Three-spin clusters in a Heisenberg magnet on a graph of seven sites and eleven bonds

Site i has spin sᵢ and spin vector Sᵢ (ħ = 1). Enclose the lowest eigenvalue E₀ of
  (a) H = 4S₁·S₂ + 4S₁·S₃ + 4S₂·S₃ + S₂·S₄ + 4S₂·S₅ + 2S₃·S₅ + 4S₃·S₆ + 4S₃·S₇ + S₄·S₇ + 4S₅·S₇ + 4S₆·S₇, with all spins 1/2
  (b) H = 4S₁·S₂ + 6S₁·S₃ + S₂·S₃ + S₂·S₄ + 4S₂·S₅ + 6S₃·S₅ + 6S₃·S₆ + S₃·S₇ + S₄·S₇ + 4S₅·S₇ + 4S₆·S₇, with all spins 1/2
  (c) H = 6S₁·S₂ + 5S₁·S₃ + 6S₂·S₃ + 2S₂·S₄ + 5S₂·S₅ + 2S₃·S₅ + 5S₃·S₆ + 6S₃·S₇ + 2S₄·S₇ + 5S₅·S₇ + 6S₆·S₇, with all spins 1/2

Bounds are rounded outwards (lower ones down, upper ones up). Percentages come from the rounded numbers as printed.

(a) Giving each term its own lowest eigenvalue, E₀ ≥ −27. On the doublets of three spins ½, the swaps 2Sᵢ·Sⱼ + ½ act as reflections in mirrors 60° apart. So a cluster with couplings u, v, w has the levels −(u + v + w)/4 ± R/2, with R² = u² + v² + w² − uv − uw − vw, and a quartet at (u + v + w)/4. Split H into these parts:
  3S₁·S₂ + 3S₁·S₃ + 3S₂·S₃ has R² = 9 + 9 + 9 − 9 − 9 − 9 = 0, minimum −9/4
  S₁·S₂ + S₂·S₅ has R² = 1 + 1 − 1 = 1, minimum −1
  S₁·S₃ + S₃·S₆ has R² = 1, minimum −1
  S₂·S₃ + S₂·S₅ + S₃·S₅ has R² = 1 + 1 + 1 − 1 − 1 − 1 = 0, minimum −3/4
  S₂·S₄ + S₄·S₇ has R² = 1, minimum −1
  2S₂·S₅ + 2S₅·S₇ has R² = 4 + 4 − 4 = 4, minimum −2
  S₃·S₅ + S₃·S₇ + S₅·S₇ has R² = 0, minimum −3/4
  3S₃·S₆ + 3S₃·S₇ + 3S₆·S₇ has R² = 0, minimum −9/4
  S₅·S₇ + S₆·S₇ has R² = 1, minimum −1
The shared terms add up: 3 + 1 = 4 for S₁·S₂, S₁·S₃, S₂·S₃, S₆·S₇; 1 + 1 + 2 = 4 for S₂·S₅; 1 + 3 = 4 for S₃·S₆, S₃·S₇; 1 + 1 = 2 for S₃·S₅; 2 + 1 + 1 = 4 for S₅·S₇. So E₀ ≥ −12.

For an upper bound, take a + b, where a = (1,2)(3,6)(5,7), b = (1,3)(2,5)(6,7) are products of singlets (↑↓ − ↓↑)/√2, with the free spin up. Between two of them, Sᵢ·Sⱼ is −3/4 or 3/4 times the overlap if their bonds link i to j in an odd or even number of steps, and otherwise 0. So
  ⟨a|H|a⟩ = (3/4)(−4 − 4 − 4) = −9
  ⟨a|b⟩ = 1/4, ⟨a|H|b⟩ = (3/16)(−4 − 4 + 4 − 4 − 2 − 4 + 4 − 4 − 4) = −27/8
  ⟨b|H|b⟩ = (3/4)(−4 − 4 − 4) = −9
and ⟨H⟩ = [−9 + 2·(−27/8) − 9]/[1 + 2·(1/4) + 1] = −99/10 = −9.9.

Hence −12 ≤ E₀ ≤ −9.9, a gap of 21% of the trial energy's depth below the spectrum's mean (at 0). Numerically (uncertified) E₀ ≈ −10.2741, so the lower bound has 82% of the slack.

(b) Term by term, E₀ ≥ −57/2. Split H into these parts:
  S₁·S₂ + S₂·S₄ has R² = 1, minimum −1
  3S₁·S₂ + 3S₂·S₅ has R² = 9 + 9 − 9 = 9, minimum −3
  2S₁·S₃ + 2S₃·S₅ has R² = 4, minimum −2
  4S₁·S₃ + 4S₃·S₆ has R² = 16 + 16 − 16 = 16, minimum −4
  S₂·S₃ + S₂·S₅ + S₃·S₅ has R² = 0, minimum −3/4
  2S₃·S₅ + 2S₃·S₆ has R² = 4, minimum −2
  S₃·S₅ + S₃·S₇ + S₅·S₇ has R² = 0, minimum −3/4
  S₄·S₇ + S₆·S₇ has R² = 1, minimum −1
  3S₅·S₇ + 3S₆·S₇ has R² = 9, minimum −3
Here 1 + 3 = 4 for S₁·S₂, S₅·S₇, S₆·S₇; 3 + 1 = 4 for S₂·S₅; 2 + 4 = 6 for S₁·S₃; 2 + 1 + 2 + 1 = 6 for S₃·S₅; 4 + 2 = 6 for S₃·S₆. So E₀ ≥ −35/2 = −17.5.

For an upper bound, take 3a + 3b + 3c − d, where a = (1,2)(3,5)(6,7), b = (1,2)(3,6)(5,7), c = (1,3)(2,5)(6,7), d = (1,6)(2,7)(3,5). So
  ⟨a|H|a⟩ = (3/4)(−4 − 6 − 4) = −21/2
  ⟨a|b⟩ = 1/2, ⟨a|H|b⟩ = (3/8)(−4 − 6 − 6 + 1 − 4 − 4) = −69/8
  ⟨a|c⟩ = 1/2, ⟨a|H|c⟩ = (3/8)(−4 − 6 + 1 − 4 − 6 − 4) = −69/8
  ⟨a|d⟩ = 1/2, ⟨a|H|d⟩ = (3/8)(−4 − 6 − 4) = −21/4
  ⟨b|H|b⟩ = (3/4)(−4 − 6 − 4) = −21/2
  ⟨b|c⟩ = 1/4, ⟨b|H|c⟩ = (3/16)(−4 − 6 + 1 − 4 − 6 − 6 + 1 − 4 − 4) = −6
  ⟨b|d⟩ = 1/4, ⟨b|H|d⟩ = (3/16)(−4 + 6 − 1 + 4 − 6 − 6 + 1 − 4 − 4) = −21/8
  ⟨c|H|c⟩ = (3/4)(−6 − 4 − 4) = −21/2
  ⟨c|d⟩ = 1/4, ⟨c|H|d⟩ = (3/16)(−4 − 6 + 1 − 4 − 6 + 6 − 1 + 4 − 4) = −21/8
  ⟨d|H|d⟩ = (3/4)(−6) = −9/2
and ⟨H⟩ = [9·(−21/2) + 18·(−69/8) + 18·(−69/8) − 6·(−21/4) + 9·(−21/2) + 18·(−6) − 6·(−21/8) + 9·(−21/2) − 6·(−21/8) − 9/2]/[9 + 18·(1/2) + 18·(1/2) − 6·(1/2) + 9 + 18·(1/4) − 6·(1/4) + 9 − 6·(1/4) + 1] = −1287/89 ≤ −14.4606.

Hence −17.5 ≤ E₀ ≤ −14.4606, a gap of 21% of the trial energy's depth below the spectrum's mean (at 0). Numerically E₀ ≈ −14.6256, so the lower bound has 95% of the slack.

(c) Term by term, E₀ ≥ −75/2. Split H into these parts:
  5S₁·S₂ + 5S₁·S₃ + 5S₂·S₃ has R² = 25 + 25 + 25 − 25 − 25 − 25 = 0, minimum −15/4
  S₁·S₂ + S₂·S₅ has R² = 1, minimum −1
  S₂·S₃ + S₂·S₅ + S₃·S₅ has R² = 0, minimum −3/4
  2S₂·S₄ + 2S₄·S₇ has R² = 4, minimum −2
  3S₂·S₅ + 3S₅·S₇ has R² = 9, minimum −3
  S₃·S₅ + S₃·S₇ + S₅·S₇ has R² = 0, minimum −3/4
  5S₃·S₆ + 5S₃·S₇ + 5S₆·S₇ has R² = 0, minimum −15/4
  S₅·S₇ + S₆·S₇ has R² = 1, minimum −1
Here 5 + 1 = 6 for S₁·S₂, S₂·S₃, S₆·S₇; 1 + 1 + 3 = 5 for S₂·S₅; 1 + 1 = 2 for S₃·S₅; 3 + 1 + 1 = 5 for S₅·S₇; 1 + 5 = 6 for S₃·S₇. So E₀ ≥ −16.

For an upper bound, take 3a + 4b + 2c + d, where a = (1,2)(3,6)(5,7), b = (1,3)(2,5)(6,7), c = (1,3)(2,4)(5,7), d = (1,3)(2,6)(4,5). So
  ⟨a|H|a⟩ = (3/4)(−6 − 5 − 5) = −12
  ⟨a|b⟩ = 1/4, ⟨a|H|b⟩ = (3/16)(−6 − 5 + 6 − 5 − 2 − 5 + 6 − 5 − 6) = −33/8
  ⟨a|c⟩ = 1/4, ⟨a|H|c⟩ = (3/16)(−6 − 5 + 6 − 2 − 5 − 5) = −51/16
  ⟨a|d⟩ = −1/4, ⟨a|H|d⟩ = (−3/16)(−6 − 5 + 6 − 5 + 2 − 5) = 39/16
  ⟨b|H|b⟩ = (3/4)(−5 − 5 − 6) = −12
  ⟨b|c⟩ = 1/4, ⟨b|H|c⟩ = (3/16)(−5 − 2 − 5 − 2 − 5 − 6) = −75/16
  ⟨b|d⟩ = −1/4, ⟨b|H|d⟩ = (−3/16)(−5 + 2 − 5 + 2 − 5 − 6) = 51/16
  ⟨c|H|c⟩ = (3/4)(−5 − 2 − 5) = −9
  ⟨c|d⟩ = −1/4, ⟨c|H|d⟩ = (−3/16)(−5 − 2 + 5 + 2 − 5 + 6) = −3/16
  ⟨d|H|d⟩ = (3/4)(−5) = −15/4
and ⟨H⟩ = [9·(−12) + 24·(−33/8) + 12·(−51/16) + 6·(39/16) + 16·(−12) + 16·(−75/16) + 8·(51/16) + 4·(−9) + 4·(−3/16) − 15/4]/[9 + 24·(1/4) + 12·(1/4) + 6·(−1/4) + 16 + 16·(1/4) + 8·(−1/4) + 4 + 4·(−1/4) + 1] = −4101/308 ≤ −13.3149.

Hence −16 ≤ E₀ ≤ −13.3149, a gap of 20% of the trial energy's depth below the spectrum's mean (at 0). Numerically E₀ ≈ −13.6697, so the lower bound has 87% of the slack.